Proving the ground-state spin of a dimer of σ-, π- and δ-bonded ions with 11 electrons as the hopping varies

The cluster has eight orbitals and 11 electrons, with model parameters in eV:
- ion A: orbitals σ, π, π′ and δ at ε = 0; U = 2, J = 0.3
- ion B: orbitals σ, π, π′ and δ at ε = −1; U = 2, J = 0.3
Each atom has Σ εᵢnᵢ + U Σ nᵢ↑nᵢ↓, plus Kanamori's (U − 5J/2)nᵢnⱼ − 2J Sᵢ·Sⱼ + J(c†ᵢ↑c†ᵢ↓cⱼ↓cⱼ↑ + h.c.) for each pair of its orbitals. The hopping −t Σσ (c†ᵢσ cⱼσ + h.c.) has t = 1.2 for A(σ)–B(σ); t = 0.6 for A(π)–B(π) and A(π′)–B(π′); t = 0.15 for A(δ)–B(δ).

Let H(λ) be this Hamiltonian with every hopping multiplied by λ. E(S) is the finite model's lowest energy with 11 electrons and total spin S. Which spin is lowest at each point of 0.2 ≤ λ ≤ 1.6?

Lower bounds are rounded down, intervals where the spin is proved are rounded inwards, and those that contain a crossing outwards. Percentages come from the printed intervals.

Values on a grid prove nothing in between, but each E is a minimum of functions linear in λ, and so is concave. It therefore lies above the chord through any two lower bounds, between their points, and below the straight line ⟨H(λ)⟩ of any one trial state, whose slope is that state's hopping energy per unit λ. The lower bounds below come from verified Cholesky factorizations (the numbers of multiplets are 1008 for S = 1/2, 504 for S = 3/2 and 56 for S = 5/2; 4.7 s in all), and the lines from the lowest state at each point, rounded upwards.

λ | E(1/2) ≥ | line above E(1/2) | E(3/2) ≥ | line above E(3/2) | E(5/2) ≥ | line above E(5/2)
0.2 | 26.8093 | 26.9928 − 0.9167λ | 26.8161 | 26.9819 − 0.8287λ | 26.7496 | 27.0193 − 1.3478λ
0.5 | 26.3118 | 27.5085 − 2.3931λ | 26.2731 | 27.5868 − 2.6273λ | 26.2263 | 27.2178 − 1.9827λ
0.56 | 26.1604 | 27.644 − 2.6492λ | 26.1098 | 27.6813 − 2.8061λ | 26.1058 | 27.2442 − 2.0327λ
0.565 | 26.1471 | 27.6552 − 2.669λ | 26.0957 | 27.6885 − 2.8188λ | 26.0956 | 27.2463 − 2.0363λ
0.8 | 25.4329 | 28.0929 − 3.3248λ | 25.3829 | 27.9346 − 3.1895λ | 25.6015 | 27.3251 − 2.1543λ
1 | 24.7385 | 28.3297 − 3.5911λ | 24.7290 | 28.0649 − 3.3357λ | 25.1647 | 27.374 − 2.2091λ
1.05 | 24.5577 | 28.3757 − 3.636λ | 24.5616 | 28.0913 − 3.3615λ | 25.0540 | 27.3846 − 2.2194λ
1.6 | 22.4723 | 28.7101 − 3.8985λ | 22.6608 | 28.2984 − 3.5234λ | 23.8112 | 27.4754 − 2.2901λ

The lines above E(1/2) from λ = 1.05 and 1.6 meet at λ ≈ 1.2739, at a height of 23.7438. The nearest rival chord, under E(3/2), is at 23.7878 there and clears both ends too, so S = 1/2 on that whole interval. Between λ = 0.5 and 0.2, the chord under E(1/2) minus the line 27.2178 − 1.9827λ above E(5/2) goes from 0.08535 to −0.01196, which gives S = 5/2 from 0.5 down to 0.237. Between λ = 0.8 and 0.565, the chord under E(5/2) minus the line 27.9346 − 3.1895λ above E(3/2) goes from 0.2185 to −0.0369325, which gives S = 3/2 from 0.8 down to 0.599. Between λ = 1.05 and 1, the chord under E(3/2) minus the line 28.3757 − 3.636λ above E(1/2) goes from 0.0037 to −0.0107, which gives S = 1/2 from 1.05 down to 1.0372. The points were chosen one at a time, each near the middle of a stretch that was still open, skipping any where the two lowest E(S) nearly tie numerically at both ends. Using every interval's chords and the lines from its two ends, they decide this much:

point added | proved | share of the range left open
0.2 and 1.6 | S = 5/2 on (0.2, 0.23); S = 1/2 on (1.4, 1.6) | 84%
1 | S = 5/2 on (0.2, 0.24); S = 3/2 on (0.99, 1.02); S = 1/2 on (1.07, 1.6) | 57%
0.5 | S = 5/2 on (0.2, 0.54); S = 3/2 on (0.96, 1.02); S = 1/2 on (1.07, 1.6) | 34%
0.8 | S = 5/2 on (0.2, 0.54); S = 3/2 on (0.59, 1.02); S = 1/2 on (1.07, 1.6) | 7.1%
1.05 | S = 5/2 on (0.2, 0.547); S = 3/2 on (0.587, 1.034); S = 1/2 on (1.038, 1.6) | 3.1%
0.56 | S = 5/2 on (0.2, 0.5639); S = 3/2 on (0.5658, 1.0341); S = 1/2 on (1.0372, 1.6) | 0.36%
0.565 | S = 5/2 on (0.2, 0.5649); S = 3/2 on (0.5654, 1.0341); S = 1/2 on (1.0372, 1.6) | 0.26%

The sextet and the quartet cross somewhere in 0.5649 ≤ λ ≤ 0.5654. At λ = 0.565 their lines' slopes are −2.0363 and −2.8188, so raising λ favours the quartet. The quartet and the doublet cross somewhere in 1.0341 ≤ λ ≤ 1.0372. At λ = 1.05 their lines' slopes are −3.3615 and −3.636, so raising λ favours the doublet.